The third electron miniband of a GaAs/AlGaAs superlattice with eight layers in 26.2 nm

At zero in-plane momentum, an electron's envelope u(z) has H = −(d/dz) p (d/dz) + V, with p = (38.1/m) meV nm² for a relative mass m. These model layers repeat without end:

layer | material | d (nm) | V (meV) | m
1 | Al0.2Ga0.8As | 1.2 | 165 | 0.084
2 | GaAs | 3.5 | 0 | 0.067
3 | Al0.1Ga0.9As | 3.5 | 85 | 0.075
4 | Al0.2Ga0.8As | 2 | 165 | 0.084
5 | GaAs | 5 | 0 | 0.067
6 | Al0.2Ga0.8As | 2 | 165 | 0.084
7 | GaAs | 5 | 0 | 0.067
8 | Al0.1Ga0.9As | 4 | 85 | 0.075

Enclose miniband 3 for all Bloch vectors, in meV.

All bounds are rounded outwards (lower ones down, upper ones up). Widths, gaps and percentages come from the printed bounds.

A free (Neumann) cut lets u jump, so it can only lower the levels. A hard (Dirichlet) one forces u = 0, and can only raise them. Neither leaves any dependence on the Bloch vector. Cutting all eight interfaces leaves boxes with levels V + p(jπ/d)², from j = 0 if free and j = 1 if hard. Here p ≈ 453.6, 568.7, 508.0, 453.6, 568.7, 453.6, 568.7, 508.0 and pπ²/d² ≈ 3109, 458.2, 409.3, 1119, 224.5, 1119, 224.5, 313.4. Rounded outwards, the free levels start 0, 0, 0, 85 and the hard ones 225, 225, 399, 459.

Cutting through the middles of layers 1, 4 and 6 leaves three wells.

between layers | lowest free levels ≥ | lowest hard levels ≤
1 and 4 | 49.7, 163.5 | 109.5, 323.5
4 and 6 | 39.2, 197.2 | 107.8, 438.0
6 and 1 | 42.0, 132.6 | 70.4, 233.4

Sorted, these put miniband 3 in [49.7, 109.5] and miniband 4 above 132.6, which proves a gap between them.

Each level is certified by a count. A layer's solution with end values u and w gives ⟨H − E⟩ = a(u² + w²) − 2buw, where q = √(|E − V|/p), a = pq cot qd and b = pq/sin qd (hyperbolic if E < V). Adding these forms gives an exact Schur complement, a cyclic matrix in which neighbouring interfaces couple by −b (the last by +b if u is antiperiodic). So the levels below E number Σ ⌊qd/π⌋, over layers with E > V, plus that matrix's negative pivots (Wittrick–Williams).

By Floquet theory the bottom of miniband 3 is the third periodic level. At E = 73.7, with p and q unrounded in the later columns:

layer | E − V | q | qd | a | b
1 | −91.3 | 0.4487 | 0.538 | 413.809 | 360.315
2 | 73.7 | 0.3600 | 1.260 | 65.753 | 215.020
3 | −11.3 | 0.1491 | 0.522 | 158.093 | 138.755
4 | −91.3 | 0.4487 | 0.897 | 284.617 | 198.987
5 | 73.7 | 0.3600 | 1.800 | −47.767 | 210.218
6 | −91.3 | 0.4487 | 0.897 | 284.617 | 198.987
7 | 73.7 | 0.3600 | 1.800 | −47.767 | 210.218
8 | −11.3 | 0.1491 | 0.597 | 141.721 | 119.768

From the interface before layer 1, the diagonal is 555.530, 479.562, 223.846, 442.710, 236.850, 236.850, 236.850, 93.954 and the corner entry −119.768. These rounded entries have pivots 556, 246, 35.8, −95.1, 653, 169, 2.8, −7.8, of the same signs as the exact ones, so the count is 0 + 2 = 2 and the bottom is above 73.7.

The top of miniband 3 is the third antiperiodic level. At E = 87.3:

layer | E − V | q | qd | a | b
1 | −77.7 | 0.4139 | 0.497 | 408.56 | 362.87
2 | 87.3 | 0.3918 | 1.371 | 45.04 | 227.31
3 | 2.3 | 0.0673 | 0.236 | 142.45 | 146.49
4 | −77.7 | 0.4139 | 0.828 | 276.36 | 202.82
5 | 87.3 | 0.3918 | 1.959 | −91.14 | 240.73
6 | −77.7 | 0.4139 | 0.828 | 276.36 | 202.82
7 | 87.3 | 0.3918 | 1.959 | −91.14 | 240.73
8 | 2.3 | 0.0673 | 0.269 | 123.92 | 128.55

From the interface before layer 1, the diagonal is 532.48, 453.60, 187.49, 418.81, 185.22, 185.22, 185.22, 32.78 and the corner entry 128.55. These rounded entries have pivots 532, 206, −63.0, 760, 131, −257, 345, −2.6, of the same signs as the exact ones, so the count is 0 + 3 = 3 and the top is below 87.3.

Bisecting on the same count gives the levels for each choice of cut:

cut at | bottom ≥ | top ≤ | excess over the last row's width | time
every interface | 0 | 399 | 2858% | –
every barrier | 49.7 | 109.5 | 343% | 0.6 s
middle of layer 1 only | 73.3 | 105.5 | 139% | 0.1 s on average
middle of layer 2 only | 73.6 | 157.6 | 523% | –
middle of layer 3 only | 73.2 | 99.6 | 96% | –
middle of layer 4 only | 73.4 | 92.4 | 41% | –
middle of layer 5 only | 73.5 | 158.2 | 528% | –
middle of layer 6 only | 73.7 | 88.3 | 8.2% | –
middle of layer 7 only | 73.5 | 146.3 | 440% | –
middle of layer 8 only | 73.4 | 88.4 | 11% | –
no cut | 73.73 | 87.22 | – | 92 ms

The free cut in layer 1 loses about 0.43 at the bottom. Adding γu² just after it and subtracting γu² just before it changes nothing in the uncut crystal, but makes the bound 73.51 at γ = 81, 73.73 at γ = 160 and 73.38 at γ = 320 meV nm. These γ are chosen from the uncut crystal's edge state, as about half, once and twice its p(du/dz)/u ≈ 161 there.

With no cut, the bottom is also at most 73.74 and the top at least 87.21, so the width lies in [13.47, 13.49]. Miniband 2 ends in [73.21, 73.22], so the gap below lies in [0.51, 0.53]. Miniband 4 starts in [158.17, 158.18], so the gap above lies in [70.95, 70.97].